Four spin-½ fermions on a ring with a barrier

Four spin-½ fermions (ħ = m = 1) move in the continuum on a ring of circumference 16, with −8 ≤ x ≤ 8, in the potential v(x) = 2χ[−0.5, 0.5], where χ is 1 on its interval and 0 elsewhere. They have the Rydberg-dressed repulsion w(r) = 0.5/[1 + r⁶] along the chord r = (16/π)|sin(πΔx/16)|. E is the lowest singlet without flux. What does a flux Φ of half a quantum do?

Bounds, including those on one-particle levels, are rounded outwards (lower ones down, upper ones up). Gaps come from the printed numbers.

The lowest one-particle levels are:
Φ | orbital | free wavenumber | energy to first order in v | certified at least
0 | 1 | 0 | 0 + 0.125 | 0.018
0 | 2, 3 | ±(1/8)π | 0.077 + 0.125 ± 0.122 | 0.079, 0.166
0 | 4, 5 | ±(1/4)π | 0.308 + 0.125 ± 0.113 | 0.317, 0.460
½ | 1, 2 | ±(1/16)π | 0.019 + 0.125 ± 0.124 | 0.019, 0.074
½ | 3, 4 | ±(3/16)π | 0.173 + 0.125 ± 0.118 | 0.178, 0.295
Dropping w gives E ≥ 2 × 0.018 + 2 × 0.079 = 0.194.

A preliminary trial state gives E ≤ 0.45. Bazley's inequality w ≥ P[P(w + c)⁻¹P]⁻¹P − c holds for any projection P and shift c > 0. If P keeps the orbital products with energy under the cutoff 0.45 + 6c, all others stay at or above 0.45, and a finite matrix gives the bound. Projected singly, the pairs in the orbitals (1,1,2,2), even or odd under exchange, would trade means for harmonic means:
pair | number | ⟨w⟩ | 1/⟨1/(w + 0.05)⟩ − 0.05
(1,1) even | 1 | 0.096 | 0.018
(1,2) odd | 3 | 0.0677 − 0.0645 ≈ 0.0032 | 0.0010
(1,2) even | 1 | 0.0677 + 0.0645 ≈ 0.1322 | 0.0271
(2,2) even | 1 | 0.096 | 0.016
First order is about 0.194 + 0.096 + 3 × 0.0032 + 0.1322 + 0.096 ≈ 0.528. The cutoff 0.75 keeps 21 singlets and gives 0.297. The best trial state's main configurations in the first eight orbitals have these uncertified weights.
orbitals | energy | in that matrix's lowest state | in the best trial state
(1,1,2,2) | 2 × 0.018 + 2 × 0.079 = 0.194 | 0.9761 | 0.8261
(1,1,3,3) | 2 × 0.018 + 2 × 0.166 = 0.368 | 0.0122 | 0.0504
(1,2,3,4) | 0.018 + 0.079 + 0.166 + 0.317 = 0.580 | 0.0031 | 0.0245
(1,1,2,4) | 2 × 0.018 + 0.079 + 0.317 = 0.432 | 0.0034 | 0.0188
(2,2,3,3) | 2 × 0.079 + 2 × 0.166 = 0.490 | 0.0025 | 0.0161
(1,2,2,5) | 0.018 + 2 × 0.079 + 0.460 = 0.636 | 0.0009 | 0.0075
(1,2,2,3) | 0.018 + 2 × 0.079 + 0.166 = 0.342 | 0.0003 | 0.0073
all others | – | 0.0015 | 0.0493

Rayleigh–Ritz gives upper bounds, and gaps are relative to w's effect, 0.245.
c | cutoff | states | lower | upper | gap | time
0.05 | 0.75 | 21 | 0.29 | 0.48 | 78% | 30 ms
0.15 | 1.35 | 79 | 0.381 | 0.450 | 28% | 40 ms
0.3 | 2.25 | 252 | 0.416 | 0.443 | 11% | 80 ms
0.7 | 4.65 | 1239 | 0.4362 | 0.4391 | 1.2% | 0.82 s
At the fixed cutoff 2.25, c = 0.015 gives 0.328, c = 0.15 gives 0.401, c = 0.3 gives 0.416 and c = 0.33 gives only the omitted states' 2.25 − 6 × 0.33 = 0.27. Altogether 0.4362 ≤ E ≤ 0.4391.

The same method encloses the other states.
state | bound without w | main orbitals and weight | lower | upper | minus E
lowest triplet at Φ = 0 | 0.281 | (1,1,2,3), 89% | 0.4657 | 0.4733 | [0.0266, 0.0371]
lowest quintet at Φ = 0 | 0.580 | (1,2,3,4), 99% | 0.6267 | 0.6282 | [0.1876, 0.1920]
lowest singlet at Φ = ½ | 0.186 | (1,1,2,2), 84% | 0.4238 | 0.4268 | [−0.0153, −0.0094]
lowest triplet at Φ = ½ | 0.290 | (1,1,2,3), 89% | 0.4770 | 0.4840 | [0.0379, 0.0478]
lowest quintet at Φ = ½ | 0.566 | (1,2,3,4), 99% | 0.6131 | 0.6146 | [0.1740, 0.1784]
The flux lowers the ground state by between 0.0094 and 0.0153. The ground state is a singlet at both fluxes.

Other repulsions give:
w | ground state at Φ = 0 | at Φ = ½ | shift
0.05/[1 + r⁶] | singlet [0.22804, 0.22826] | singlet [0.21927, 0.21951] | [−0.00899, −0.00853]
0.125/[1 + r⁶] | singlet [0.2718, 0.2729] | singlet [0.2621, 0.2633] | [−0.0108, −0.0085]
0.25/[1 + r⁶] | singlet [0.3347, 0.3381] | singlet [0.3239, 0.3272] | [−0.0142, −0.0075]
0.75/[1 + r⁶] | singlet or triplet [0.502, 0.513] | singlet [0.489, 0.501] | [−0.024, −0.001]